The one-dimensional soft-Coulomb model of H₅³⁺

Two electrons on a continuous line repel by w(r) = 1/√(r² + 0.5625), in atomic units. Fixed nuclei of charges 1, 1, 1, 1 and 1 at x = −5, −2.5, 0, 2.5 and 5 attract each with v(x) = −1/√((x + 5)² + 0.5625) − 1/√((x + 2.5)² + 0.5625) − 1/√(x² + 0.5625) − 1/√((x − 2.5)² + 0.5625) − 1/√((x − 5)² + 0.5625). E is the lowest singlet. Nuclear repulsion is not included.

Bounds, including those on v, orbital energies and Onsager's cost, are rounded outwards (lower ones down, upper ones up). Gaps come from the printed numbers.

Cutting the line at ±10 with Neumann conditions can only lower E, and v ≥ −0.577 outside. With one or two electrons out there, their repulsion dropped and the rest bounded as below, the energy is at least −2.192 − 0.577 = −2.769 or −2 × 0.577 = −1.154. So a lower bound for |x| < 10 holds on the whole line, up to −2.769.

At the nuclei, v(0) = −1/√25.5625 − 1/√6.8125 − 4/3 − 1/√6.8125 − 1/√25.5625 = −2.495, v(2.5) = −1/√56.8125 − 1/√25.5625 − 1/√6.8125 − 4/3 − 1/√6.8125 = −2.430 and v(5) = −1/√100.5625 − 1/√56.8125 − 1/√25.5625 − 1/√6.8125 − 4/3 = −2.147. Inside the cuts, orbitals 1 to 3 have energies of at least −2.192, −2.035, −1.859. Dropping w gives E ≥ −2 × 2.192 = −4.384.

Onsager: w is positive definite, so the two electrons with countercharges 0.2, 0.5, 0.5, 0.5 and 0.2 at −5, −2.5, 0, 2.5 and 5 have energy ≥ 0, self-terms included. In place of their repulsion, v becomes −0.8/√((x + 5)² + 0.5625) − 0.5/√((x + 2.5)² + 0.5625) − 0.5/√(x² + 0.5625) − 0.5/√((x − 2.5)² + 0.5625) − 0.8/√((x − 5)² + 0.5625), at a cost of ½(2 + 0.2² + 0.5² + 0.5² + 0.5² + 0.2²)w(0) + 0.7w(2.5) + 0.45w(5) + 0.2w(7.5) + 0.04w(10) ≤ 2.275. The new levels inside the cuts give E ≥ −2 × 1.245 − 2.275 = −4.765, worse than dropping w.

A preliminary trial state gives E ≤ −3.97. Bazley's inequality w ≥ P[P(w + c)⁻¹P]⁻¹P − c holds for any projection P and shift c > 0. If P keeps the orbital products with energy under the cutoff −3.97 + c, all others stay at or above −3.97, and a finite matrix gives the bound. For the orbitals (1,1) alone, ⟨w⟩ ≈ 0.637 would become 1/1.9362 − 0.05 ≈ 0.466 at c = 0.05. The cutoff −3.92 keeps (1,1), (1,2), (1,3) and (2,2), where 1/(w + 0.05) ≈ [[1.936, 0, −0.689, −0.704], [0, 1.863, 0, 0], [−0.689, 0, 2.604, 1.020], [−0.704, 0, 1.020, 2.830]]. From unrounded entries and orbital energies, H becomes [[−3.837, 0, 0.116, 0.107], [0, −3.739, 0, 0], [0.116, 0, −3.631, −0.140], [0.107, 0, −0.140, −3.688]], which gives −3.978. The best trial state's main configurations in the first eight orbitals have these uncertified weights.
orbitals | energy | in that matrix's lowest state | in the best trial state
(1,1) | −2 × 2.192 = −4.384 | 0.5555 | 0.5462
(2,2) | −2 × 2.035 = −4.070 | 0.2427 | 0.2494
(1,3) | −2.192 − 1.859 = −4.051 | 0.2018 | 0.2042
all others | – | under 0.0005 | 0.0002

Rayleigh–Ritz with walls at ±10 gives upper bounds, and gaps are relative to w's effect, 0.407.
c | cutoff | Neumann states | lower | upper | gap | time
0.05 | −3.92 | 4 | −3.9775 | −3.9764 | 0.27% | 20 ms
0.5 | −3.47 | 11 | −3.97706 | −3.97654 | 0.13% | 20 ms
1.5 | −2.47 | 31 | −3.97687 | −3.97672 | 0.037% | 20 ms
3 | −0.97 | 81 | −3.976831 | −3.976795 | 0.0088% | 30 ms
10 | 6.03 | 317 | −3.9768201 | −3.9768181 | 0.00049% | 0.10 s
So −3.9768201 ≤ E ≤ −3.9768181. The trial state has ⟨w⟩ ≈ 0.260 and largest natural occupations 1.472, 0.499, 0.029, under 0.001, with 0.15629, 0.62827, 0.43088, 0.62827 and 0.15629 electrons nearest to x = −5, −2.5, 0, 2.5 and 5.

Moving the five nuclei gives:
spacings | nuclear repulsion | that plus E
1.5, 1.5, 1.5, 1.5 | 4w(1.5) + 3w(3) + 2w(4.5) + w(6) = 3.9591 | [−1.27289, −1.27288]
2, 2, 2, 2 | 4w(2) + 3w(4) + 2w(6) + w(8) = 3.0650 | [−1.43314, −1.43312]
2.5, 2.5, 2.5, 2.5 | 4w(2.5) + 3w(5) + 2w(7.5) + w(10) = 2.49094705 | [−1.4858731, −1.4858710]
3, 3, 3, 3 | 4w(3) + 3w(6) + 2w(9) + w(12) = 2.0943 | [−1.49580, −1.49579]
4, 4, 4, 4 | 4w(4) + 3w(8) + 2w(12) + w(16) = 1.5850 | [−1.48731, −1.48730]
So along this path the total has a local minimum between (2.5, 2.5, 2.5, 2.5) and (4, 4, 4, 4).